Bounds on Li₂H₂⁶⁺ (trans chain, R = 1.25 bohr) carried over from other molecules

Two electrons move in the continuum around fixed nuclei: Li(1), H(1), H(2) and Li(2) form a chain with bonds R, bond angles of 120° and a dihedral angle of 180°, where R = 1.25. In atomic units Ĥ = h₁ + h₂ + 1/r₁₂, with h = −∇²/2 − 3/r_Li(1) − 1/r_H(1) − 1/r_H(2) − 3/r_Li(2). Energies omit the nuclear repulsion, 1/1.25 + 2·3/1.25 + 2·3/2.165 + 9/3.307 ≈ 11.093. The point group is C2h, with Li(1) at (1.25, 1.08, 0), H(1) at (0.63, 0, 0), H(2) at (−0.63, 0, 0) and Li(2) at (−1.25, −1.08, 0). How well do certified results for other charges and sizes bound the energy E of its lowest singlet and triplet, with no new integral?

Bounds are rounded outwards (lower ones down, upper ones up), with L/κ and its weighted sum rounded down and the cost of missing charge up. Percentages come from the printed numbers.

Let another molecule have the certified lower bound L, and fit on some of these centres when enlarged κ times. Scaling gives κT − ΣZ/r + 1/r₁₂ ≥ L/κ with its charges Z, where T is the kinetic energy. Averaging over equivalent placings shares those charges out. From a library of solved molecules of comparable charge and size, a linear program picks some, with weights w that use no more repulsion than Ĥ has (Σw ≤ 1), and leave a share t = 1 − Σwκ ≥ 0 of T. If charges totalling z are missing once w is rounded down, they and tT are bounded like a hydrogenic atom, which costs z²/t for singlets and 5z²/(8t) for triplets. Then E is at least Σ wL/κ less that cost. Each row names a molecule, its charges and the centres that it is put on, and κ is the first two centres' distance here over that in the molecule (rounded up if irrational). The linear program is run with molecules of up to two, three and then four centres, and a run is left out if it closes under a tenth of the remaining gap to the direct upper bound below.

singlets of diatomics | L | κ | Z at Li(1) | Z at H(1) | L/κ | w
Li₂⁴⁺ (3, 3) on Li(1), H(1) | −10.670 | 1.25/3 = 5/12 | 1.5 | 1.5 | −25.608 | 0.403
Be₂⁶⁺ (4, 4) on Li(1), H(2) | −18.805 | 2.165064/2.5 ≈ 0.86603 | 2 | 2 | −21.715 | 0.194
B₂⁸⁺ (5, 5) on Li(1), Li(2) | −29.508 | 3.307189/2 ≈ 1.6536 | 5 | 0 | −17.845 | 0.4
C₂¹⁰⁺ (6, 6) on Li(1), H(1) | −44.857 | 1.25/1.25 = 1 | 3 | 3 | −44.857 | 0.001
weighted sum |  | 149754973/150000000 | 2.9955 | 0.9955 | −21.7156 | 0.998

With z = 2·0.0045 + 2·0.0045 and t = 245027/150000000, E ≥ −21.7156 − 0.1984 = −21.9140.

singlets of up to three centres | L | κ | Z at Li(1) | Z at H(1) | L/κ | w
LiHe₂⁵⁺ (3, 2, 2) on Li(1), H(1), H(2) | −10.540 | 1.25/2 = 0.625 | 1.5 | 2 | −16.864 | 0.335
BeLi⁵⁺ (4, 3) on Li(1), H(1) | −16.063 | 1.25/2.5 = 0.5 | 2 | 1.5 | −32.126 | 0.219
Be₂⁶⁺ (4, 4) on Li(1), Li(2) | −18.805 | 3.307189/2.5 ≈ 1.32288 | 4 | 0 | −14.216 | 0.167
B₂⁸⁺ (5, 5) on Li(1), Li(2) | −29.508 | 3.307189/2 ≈ 1.6536 | 5 | 0 | −17.845 | 0.277
weighted sum |  | 0.99784316 | 2.9935 | 0.9985 | −20.0022 | 0.998

With z = 2·0.0065 + 2·0.0015 and t = 0.00215684, E ≥ −20.0022 − 0.1187 = −20.1209. From above, the library's best singlet trial function for this shape, that of He₂H₂⁴⁺ (2, 1, 1, 2) on Li(1), H(1), H(2), Li(2), with κ = 5/6, has T ≤ 3.610, 1/r₁₂ ≤ 0.313 and Σ1/r ≥ 2.098 at Li(1)/Li(2) and 1.275 at H(1)/H(2), so E ≤ 3.610/(5/6)² + (0.313 − 6·2.098 − 2·1.275)/(5/6) ≤ −12.591.

triplets of diatomics | L | κ | Z at Li(1) | Z at H(1) | L/κ | w
LiHe³⁺ (3, 2) on Li(1), H(1) | −7.841 | 1.25/3 = 5/12 | 1.5 | 1 | −18.819 | 0.173
Be₂⁶⁺ (4, 4) on Li(1), Li(2) | −18.805 | 3.307189/2.5 ≈ 1.32288 | 4 | 0 | −14.216 | 0.015
BLi⁶⁺ (5, 3) on Li(1), H(2) | −19.815 | 2.165064/2.5 ≈ 0.86603 | 2.5 | 1.5 | −22.881 | 0.551
B₂⁸⁺ (5, 5) on Li(1), Li(2) | −29.508 | 3.307189/2 ≈ 1.6536 | 5 | 0 | −17.845 | 0.26
weighted sum |  | 299713519/300000000 | 2.997 | 0.9995 | −20.7161 | 0.999

With z = 2·0.003 + 2·0.0005 and t = 286481/300000000, E ≥ −20.7161 − 0.0321 = −20.7482.

triplets of up to three centres | L | κ | Z at Li(1) | Z at H(1) | L/κ | w
LiHe₂⁵⁺ (3, 2, 2) on Li(1), H(1), H(2) | −10.130 | 1.25/2 = 0.625 | 1.5 | 2 | −16.208 | 0.181
BeHeH⁵⁺ (4, 1, 2) on Li(1), H(1), H(2) | −12.506 | 1.25/2 = 0.625 | 2 | 1.5 | −20.010 | 0.425
Be₂⁶⁺ (4, 4) on Li(1), Li(2) | −18.805 | 3.307189/2.5 ≈ 1.32288 | 4 | 0 | −14.216 | 0.09
B₂⁸⁺ (5, 5) on Li(1), Li(2) | −29.508 | 3.307189/2 ≈ 1.6536 | 5 | 0 | −17.845 | 0.303
weighted sum |  | 0.99885 | 2.9965 | 0.9995 | −18.1244 | 0.999

With z = 2·0.0035 + 2·0.0005 and t = 0.00115, E ≥ −18.1244 − 0.0348 = −18.1592. From above, the library's best triplet trial function for this shape, that of He₂H₂⁴⁺ (2, 1, 1, 2) on Li(1), H(1), H(2), Li(2), with κ = 5/6, has T ≤ 3.723, 1/r₁₂ ≤ 0.297 and Σ1/r ≥ 2.132 at Li(1)/Li(2) and 1.249 at H(1)/H(2), so E ≤ 3.723/(5/6)² + (0.297 − 6·2.132 − 2·1.249)/(5/6) ≤ −12.630.

Solving this system directly shows the losses. In brackets is each bound's distance from the direct upper bound, relative to the ionization energy (the ion's ground energy, from a separate trial function, less this level's upper bound: −6.723 + 13.105 = 6.382 for ¹Ag, −6.723 + 13.105 = 6.382 for ³Bu):

spin | direct enclosure | direct, without electron repulsion | carried lower bounds | carried upper bound
singlet | [−13.1057206, −13.1057040] | −13.452 (5.4%) | −21.9140 (138%), −20.1209 (110%) | −12.591 (8.1%)
triplet | [−13.1052487, −13.1052086] | −13.428 (5.1%) | −20.7482 (120%), −18.1592 (79%) | −12.630 (7.4%)